The order of levels in a quadratic-plus-quartic potential in three dimensions

(a) A particle in three dimensions has H = −∇² + V with V = 9r⁴ − 2r² (ħ²/2m = 1). Let E(n, ℓ) be the level with n radial nodes and angular momentum ℓ ≥ 0. Place E(1, 1) among the nodeless levels E(0, ℓ).
(b) Place E(1, 2) among the nodeless levels E(0, ℓ). The rest is as in (a).

Bounds are rounded outwards (lower ones down, upper ones up). Percentages come from the rounded numbers as printed.

(a) Sector ℓ = 1. Writing ψ = rYf(r), with Y a spherical harmonic, makes f a radial function in 5 dimensions, with ∇²f = f″ + 4f′/r and weight r⁴. The harmonic potential V₀ = 16r² has levels eₙ = 4(4n + 5). Since
  V − V₀ + 9 = 9r⁴ − 18r² + 9 = 9(r² − 1)² ≥ 0
min–max gives E(1, 1) ≥ 36 − 9 = 27.

Take φ = √r·e^(−5r²/2) and the orthogonal χ = (r² − 3/5)φ. Matrix elements are taken as (g, Hh) = ∫(g′h′ + Vgh). Averaging over the normalized φ², ⟨rⁿ⁺²⟩/⟨rⁿ⟩ = (n + 6)/10, so ⟨1/r²⟩ = 5/2, ⟨r²⟩ = 3/5, ⟨r⁴⟩ = 12/25, ⟨r⁶⟩ = 12/25 and ⟨r⁸⟩ = 72/125. Then
  (φ, Hφ) = ⟨9r⁴ + 23r² − 5 + 1/(4r²)⟩ = 108/25 + 69/5 − 5 + 5/8 = 2749/200
  (φ, Hχ) = ⟨9r⁶ + 88r⁴/5 − 144r²/5 + 17/4 − 3/(20r²)⟩ = 108/25 + 1056/125 − 432/25 + 17/4 − 3/8 = −637/1000
  (χ, Hχ) = ⟨9r⁸ + 61r⁶/5 − 1234r⁴/25 + 3253r²/100 − 33/10 + 9/(100r²)⟩ = 648/125 + 732/125 − 14808/625 + 9759/500 − 33/10 + 9/40 = 18951/5000
  ‖χ‖² = ⟨r⁴ − 6r²/5 + 9/25⟩ = 12/25 − 18/25 + 9/25 = 3/25
The Ritz values solve (E − 2749/200)(E − 6317/200) = 405769/120000, so E(0, 1) ≤ 4533/200 − √((223/25)² + 405769/120000) < 13.56 and E(1, 1) ≤ 4533/200 + √((223/25)² + 405769/120000) < 31.78.

Sector ℓ = 2, where ψ = r²f(r) times a harmonic and the weight is r⁶. The state f = e^(−ar²/2) has ⟨rⁿ⁺²⟩/⟨rⁿ⟩ = (n + 7)/(2a), and kinetic energy 7a/2. So ⟨H⟩ = 7a/2 + 567/(4a²) − 7/a, which has a minimum near a = 4.17, and a = 4 gives E(0, 2) ≤ 14 + 567/64 − 7/4 = 1351/64 < 21.11.

Sector ℓ = 4, where ψ = r⁴f(r) times a harmonic and the weight is r¹⁰. Here H ≥ inf U with U = V + div W − W² and div W = W′ + 10W/r. For W = 4r,
  div W = 44 and W² = 16r²
  U = 9r⁴ − 18r² + 44
  U − 35 = 9r⁴ − 18r² + 9 = 9(r² − 1)² ≥ 0
so E(0, 4) ≥ 35.

So E(0, 2) < E(1, 1) < E(0, 4), with 27.00 ≤ E(1, 1) ≤ 31.78, a width of 26% of its numerical height above E(0, 1). These bounds don't place E(0, 3). Numerically (uncertified), E(1, 1) ≈ 31.518, E(0, 1) ≈ 13.474, E(0, 2) ≈ 20.877, E(0, 3) ≈ 29.038 and E(0, 4) ≈ 37.840.

(b) Sector ℓ = 2. Writing ψ = r²Yf(r), with Y a spherical harmonic, makes f a radial function in 7 dimensions, with ∇²f = f″ + 6f′/r and weight r⁶. The harmonic potential V₀ = 81r²/4 has levels eₙ = (9/2)(4n + 7). Since
  V − V₀ + 83/6 = 9r⁴ − 89r²/4 + 83/6 = 9(r² − 89/72)² + 47/576 ≥ 0
min–max gives E(1, 2) ≥ 99/2 − 83/6 = 107/3.

Take φ = √r·e^(−5r²/2) and the orthogonal χ = (r² − 4/5)φ. Averaging over the normalized φ², ⟨rⁿ⁺²⟩/⟨rⁿ⟩ = (n + 8)/10, so ⟨1/r²⟩ = 5/3, ⟨r²⟩ = 4/5, ⟨r⁴⟩ = 4/5, ⟨r⁶⟩ = 24/25 and ⟨r⁸⟩ = 168/125. Then
  (φ, Hφ) = ⟨9r⁴ + 23r² − 5 + 1/(4r²)⟩ = 36/5 + 92/5 − 5 + 5/12 = 1261/60
  (φ, Hχ) = ⟨9r⁶ + 79r⁴/5 − 167r²/5 + 21/4 − 1/(5r²)⟩ = 216/25 + 316/25 − 668/25 + 21/4 − 1/3 = −157/300
  (χ, Hχ) = ⟨9r⁸ + 43r⁶/5 − 1401r⁴/25 + 4497r²/100 − 26/5 + 4/(25r²)⟩ = 1512/125 + 1032/125 − 5604/125 + 4497/125 − 26/5 + 4/15 = 2461/375
  ‖χ‖² = ⟨r⁴ − 8r²/5 + 16/25⟩ = 4/5 − 32/25 + 16/25 = 4/25
The Ritz values solve (E − 1261/60)(E − 2461/60) = 24649/14400, so E(0, 2) ≤ 1861/60 − √(10² + 24649/14400) < 20.94 and E(1, 2) ≤ 1861/60 + √(10² + 24649/14400) < 41.11.

Sector ℓ = 3, where ψ = r³f(r) times a harmonic and the weight is r⁸. Take f = φ = r e^(−5r²/2), so that f′/φ = 1/r − 5r. Averaging over the normalized φ², ⟨rⁿ⁺²⟩/⟨rⁿ⟩ = (n + 11)/10, so ⟨1/r²⟩ = 10/9, ⟨r²⟩ = 11/10 and ⟨r⁴⟩ = 143/100. Then
  kinetic = ⟨25r² − 10 + 1/r²⟩ = 55/2 − 10 + 10/9 = 335/18
  potential = ⟨9r⁴ − 2r²⟩ = 1287/100 − 11/5 = 1067/100
and E(0, 3) ≤ 335/18 + 1067/100 = 26353/900 < 29.29.

Sector ℓ = 5, where ψ = r⁵f(r) times a harmonic and the weight is r¹². Here H ≥ inf U with U = V + div W − W² and div W = W′ + 12W/r. For W = 5r,
  div W = 65 and W² = 25r²
  U = 9r⁴ − 27r² + 65
  U − 179/4 = 9r⁴ − 27r² + 81/4 = 9(r² − 3/2)² ≥ 0
so E(0, 5) ≥ 179/4 = 44.75.

So E(0, 3) < E(1, 2) < E(0, 5), with 35.66 ≤ E(1, 2) ≤ 41.11, a width of 27% of its numerical height above E(0, 2). These bounds don't place E(0, 4). Numerically (uncertified), E(1, 2) ≈ 40.809, E(0, 2) ≈ 20.877, E(0, 3) ≈ 29.038, E(0, 4) ≈ 37.840 and E(0, 5) ≈ 47.205.